The first gap of a non-separable three-dimensional optical lattice, without searching the zone

An atom in the infinite continuum has H = −(∂x² + ∂y² + 0.75∂z²) + V, of period 2π in each coordinate, with

V = −2 C₁ − 2 C₂ − 2.5 C₃ − 3 C₄ − C₅ − 3 C₆ + 3 C₇ − 2 C₈
C₁ = cos x
C₂ = cos y
C₃ = cos z
C₄ = cos x cos y
C₅ = cos x cos z
C₆ = cos 2y cos z
C₇ = cos 2x cos 2y
C₈ = cos x cos 2y cos z

All quantities are dimensionless, and Eₙ(k) is the nth Bloch level. Bound Δ = min E₂(k) − max E₁(k).

Bounds are rounded outwards (lower ones down, upper ones up). Percentages and bounds on Δ come from the printed numbers.

First compare with separable potentials. For factors in [−1, 1], a product falls short of 1 by at most the sum of their shortfalls, and is at most the mean of their squares. Both bounds are exact at the origin:

−1 + cos x + cos y ≤ C₄ ≤ 1/2 + (1/4) cos 2x + (1/4) cos 2y
−1 + cos x + cos z ≤ C₅ ≤ 1/2 + (1/4) cos 2x + (1/4) cos 2z
−1 + cos 2y + cos z ≤ C₆ ≤ 1/2 + (1/4) cos 4y + (1/4) cos 2z
−1 + cos 2x + cos 2y ≤ C₇ ≤ 1/2 + (1/4) cos 4x + (1/4) cos 4y
−2 + cos x + cos 2y + cos z ≤ C₈ ≤ 1/2 + (1/6) cos 2x + (1/6) cos 4y + (1/6) cos 2z
V ≥ V₋ = −7.5 − 2 cos x + (5/3) cos 2x − 2 cos y + 2.25 cos 2y − (13/12) cos 4y − 2.5 cos z − (4/3) cos 2z
V ≤ V₊ = 12.5 − 8 cos x + 0.75 cos 4x − 5 cos y − 5 cos 2y + 0.75 cos 4y − 8.5 cos z

Their bands are sums of one-dimensional bands, whose edges are periodic or antiperiodic levels. Leaving out the constants:

axis | V₋: band 1 starts above | V₋: band 2 starts above | V₊: band 1 ends below
x | −0.867 | −0.173 | −5.992
y | −1.039 | −0.618 | −6.492
z | −2.273 | 0.442 | −6.762

So E₁ ≤ 12.5 − 5.992 − 6.492 − 6.762 = −6.746 and, exciting along y, E₂ ≥ −7.5 − 0.867 − 0.618 − 2.273 = −11.258. These bounds overlap, so they don't decide whether there is a gap.

Next put walls at x, y, z = ±π. Every Bloch state is allowed by free (Neumann) walls, and every state within hard (Dirichlet) walls obeys any Bloch condition. So at all k, E₂ is at least the second free level N₂, and E₁ at most the first hard level D₁. The box's states separate by parity. Term by term V ≥ −(2×1 + 2×1 + 2.5×1 + 3×1 + 1×1 + 3×1 + 3×1 + 2×1) = −18.5, and subdividing the cell proves V ≥ v = −13.2.

The factor cosⁿ(x/2) vanishes on the walls, and has ⟨−∂x²⟩ = n²/(8n − 4) and ⟨cos hx⟩ = n!²/[(n − h)!(n + h)!]. The product with n = 4, 8 and 7 has kinetic energy 4/7 + 16/15 + 147/208, and ⟨C₁⟩ = 4/5, ⟨C₂⟩ = 8/9, ⟨C₃⟩ = 7/8, ⟨C₄⟩ = 32/45, ⟨C₅⟩ = 7/10, ⟨C₆⟩ = 49/90, ⟨C₇⟩ = 56/225 and ⟨C₈⟩ = 98/225. So D₁ ≤ −7.811.

N₂ is the least of the second all-even free level and the other parities' lowest ones.

In large bases of sines and cosines, Ritz's method and a Schur complement, with V ≥ −13.2 on the omitted functions, give:

walls | first function | its energy | lowest level | second level
free | 1 | 0 | [−7.879, −7.878] | [−3.153, −3.148]
free | sin(z/2) | 1.4375 | [−5.071, −5.069] | –
free | sin(y/2) | 1.25 | [−3.342, −3.339] | –
free | sin(x/2) | 1.25 | [−5.8444, −5.8424] | –
free | sin(y/2) sin(z/2) | 2.6875 | [−1.669, −1.666] | –
free | sin(x/2) sin(z/2) | 2.4375 | [−3.156, −3.153] | –
free | sin(x/2) sin(y/2) | 1.75 | [−0.738, −0.735] | –
free | sin(x/2) sin(y/2) sin(z/2) | 2.9375 | [1.139, 1.144] | –
hard | cos(x/2) cos(y/2) cos(z/2) | −3.5625 | [−7.8787, −7.8781] | –

So N₂ ≥ −5.8444, from the sin(x/2) level, D₁ ≤ −7.8781, and Δ ≥ 2.0337. Conversely, E₂ ≤ −5.8424 at k = (1/2, 1/2, 1/2) and E₁ ≥ −7.8787 at (1/2, 1/2, 1/2), so Δ ≤ 2.0363. Reflected in the walls, a box's states are Bloch states, and here the walls lose nothing within the precision. Smaller bases, with at least one function for each level, fall short of that upper bound on Δ as follows.

kinetic energy up to | free functions | N₂ ≥ | D₁ ≤ | Δ ≥ | relative shortfall | time
1 | 13 | −12.36 | −3.56 | −8.80 | 532% | 35 ms
2.5 | 36 | −11.43 | −4.18 | −7.25 | 456% | 0.1 s
5 | 88 | −9.39 | −6.96 | −2.43 | 219% | 48 ms
10 | 213 | −6.79 | −7.69 | 0.90 | 56% | 86 ms
20 | 548 | −5.860 | −7.862 | 2.002 | 1.7% | 0.1 s

Moving one pair of walls to 0 and 2π gives N₂ ≥ −7.879 and D₁ ≤ −5.842 for x; N₂ ≥ −7.879 and D₁ ≤ −3.337 for y; N₂ ≥ −7.879 and D₁ ≤ −5.069 for z. Each of these fails to separate the bands.